Certifying the spin gap of a C₁₂H₁₂ non-Kekulé diradical with one square in the Hubbard model

The molecule is C₁₂H₁₂, with the SMILES [CH2]C(=CC=C)C1=C([CH2])C(=C)C1=C. Its 12 carbons, numbered in that order, have one π orbital each, and the 12 bonds are 1–2–3–4–5, 6–7–8, 9–10, 11–12, 2–6, 6–11, 7–9 and 9–11. The Hamiltonian is H = −t Σ hᵢⱼ + U Σ nᵢ↑nᵢ↓, where hᵢⱼ = Σσ (c†ᵢσ cⱼσ + h.c.) hops along a bond. Here t = 1 and U = 3, so energies are in units of t.

For 12 π electrons in this finite lattice model, E(S) is the lowest energy with total spin S. Which spin lies lowest, and by how much?

Bounds are rounded outwards (lower ones down, upper ones up). Gaps and ratios come from the rounded numbers.

The Hückel levels are ±2.469, ±1.775, ±1.150, ±1, ±0.658 and 0 (twice), so 12 free electrons leave an open shell, with two in the two orbitals at 0. That level is spanned by |1⟩ − |3⟩ + |5⟩ and |1⟩ − |6⟩ + |8⟩ + |12⟩. Atoms 1, 3, 5, 6, 8, 9 and 12 form one sublattice, against five in the other, so Lieb's theorem gives S = 1, but not the size of the gap. The table has the first four of the seven possible spins.

S | multiplets | free electrons | E(S) ≤ (Lanczos vector)
0 | 226,512 | −14.10 | −7.648
1 | 382,239 | −14.10 | −7.786
2 | 196,625 | −12.79 | −7.119
3 | 44,044 | −10.79 | −6.050

The trial states suggest Δ = E(0) − E(1) ≈ 0.138, but a positive lower bound on Δ needs a lower bound on E(0) above −7.786. We minimize ⟨H⟩ over moments for which ⟨A†B⟩ is a positive semidefinite matrix, and verify the dual solution in interval arithmetic. The sector enters as ⟨A†Z⟩ = 0 for Z = Σnᵢ − 12 and the total Sᶻ − S and S⁺, which annihilate a multiplet's top state. Moments are averaged over particle–hole conjugation and the symmetry (7↔11, 8↔12). Rung 0 draws A and B from 1, cᵢσ, nᵢ, nᵢ↑nᵢ↓, cᵢ↑cᵢ↓ and the spins Sᵢ, and each later rung adds a family, all together with adjoints, spin-rotated images and i ↔ j.

rung | added | moments | seconds | E(0) ≥ | E(1) ≥ | Δ ≥ | Δ ≤
0 | – | 227 and 402 | 0.3 | −14.104 | −14.104 | −6.318 | 6.456
1 | nᵢ↓cᵢ↑ on the 12 atoms | 296 and 544 | 0.4 | −8.756 | −8.499 | −0.970 | 0.851
2 | Sᶻᵢcⱼ↑ + S⁻ᵢcⱼ↓ on the 12 bonds | 523 and 1033 | 1.9 | −8.161 | −8.054 | −0.375 | 0.406
3 | Sᶻᵢcₖ↑ + S⁻ᵢcₖ↓ on the 15 pairs i, k two bonds apart | 983 and 2020 | 9.1 | −7.997 | −7.950 | −0.211 | 0.302
4 | nᵢcⱼ↑ on the 12 bonds | 1458 and 3035 | 26 | −7.983 | −7.934 | −0.197 | 0.286
5 | c†ᵢσ cⱼσ′ and cᵢσ cⱼσ′ on the 12 bonds | 1703 and 3584 | 47 | −7.979 | −7.929 | −0.193 | 0.281

No rung proves Δ > 0: the last leaves 0.331 between the bounds on E(0), which is 2.4 times the expected gap. The differences of each rung's two lower bounds, −0.257, −0.107, −0.047, −0.049 and −0.050 from rung 1 on, are only estimates, and rungs 1, 2, 3, 4 and 5 have the sign opposite to the trial states'.

Fixing Sᶻ = 0 alone could never prove this order, since the triplet has such a component too. At rung 3 the bound with no condition on the spin is −8.021, against −7.997 for S = 0.

Some uncertified moments at rung 5, beside the symmetry-averaged trial states', are:

moment | S = 0, optimum | S = 0, trial | S = 1, optimum | S = 1, trial
⟨Sᶻ₁⟩ | 0.000 | 0.000 | 0.302 | 0.309
⟨Sᶻ₂⟩ | 0.000 | 0.000 | −0.084 | −0.113
⟨Sᶻ₃⟩ | 0.000 | 0.000 | 0.221 | 0.253
⟨Sᶻ₄⟩ | 0.000 | 0.000 | −0.082 | −0.101
⟨Sᶻ₅⟩ | 0.000 | 0.000 | 0.229 | 0.239
⟨Sᶻ₆⟩ | 0.000 | 0.000 | 0.169 | 0.212
⟨Sᶻ₇⟩ | 0.000 | 0.000 | −0.056 | −0.081
⟨Sᶻ₈⟩ | 0.000 | 0.000 | 0.170 | 0.194
⟨h₁₂⟩ | 1.101 | 1.380 | 1.084 | 1.135
⟨h₂₃⟩ | 0.948 | 0.781 | 0.936 | 0.913
⟨h₂₆⟩ | 0.869 | 0.617 | 0.890 | 0.851
⟨h₃₄⟩ | 1.070 | 1.105 | 1.040 | 1.004
⟨h₄₅⟩ | 1.248 | 1.194 | 1.269 | 1.303
⟨h₆₇⟩ | 0.840 | 0.890 | 0.812 | 0.794
⟨h₇₈⟩ | 1.275 | 1.216 | 1.285 | 1.319
⟨h₇₉⟩ | 0.656 | 0.626 | 0.661 | 0.618
electrons per orbital at −1.000 | 1.814 | 1.782 | 1.805 | 1.800
electrons per orbital at −0.658 | 1.738 | 1.725 | 1.707 | 1.732
electrons per orbital at 0.000 | 1.000 | 1.000 | 1.000 | 1.000
electrons per orbital at 0.658 | 0.262 | 0.275 | 0.293 | 0.268

For other values of U the first rungs give these lower bounds on Δ.

U | E(1) ≤ | E(0) ≤ | difference | rung 1 | rung 2 | rung 3
1 | −11.522 | −11.435 | 0.087 | −0.349 | −0.135 | −0.077
2 | −9.428 | −9.301 | 0.127 | −0.695 | −0.269 | −0.158
4 | −6.525 | −6.391 | 0.134 | −1.148 | −0.438 | −0.232
8 | −3.769 | −3.681 | 0.088 | −1.231 | −0.428 | −0.176
16 | −1.973 | −1.927 | 0.046 | −0.858 | −0.265 | −0.075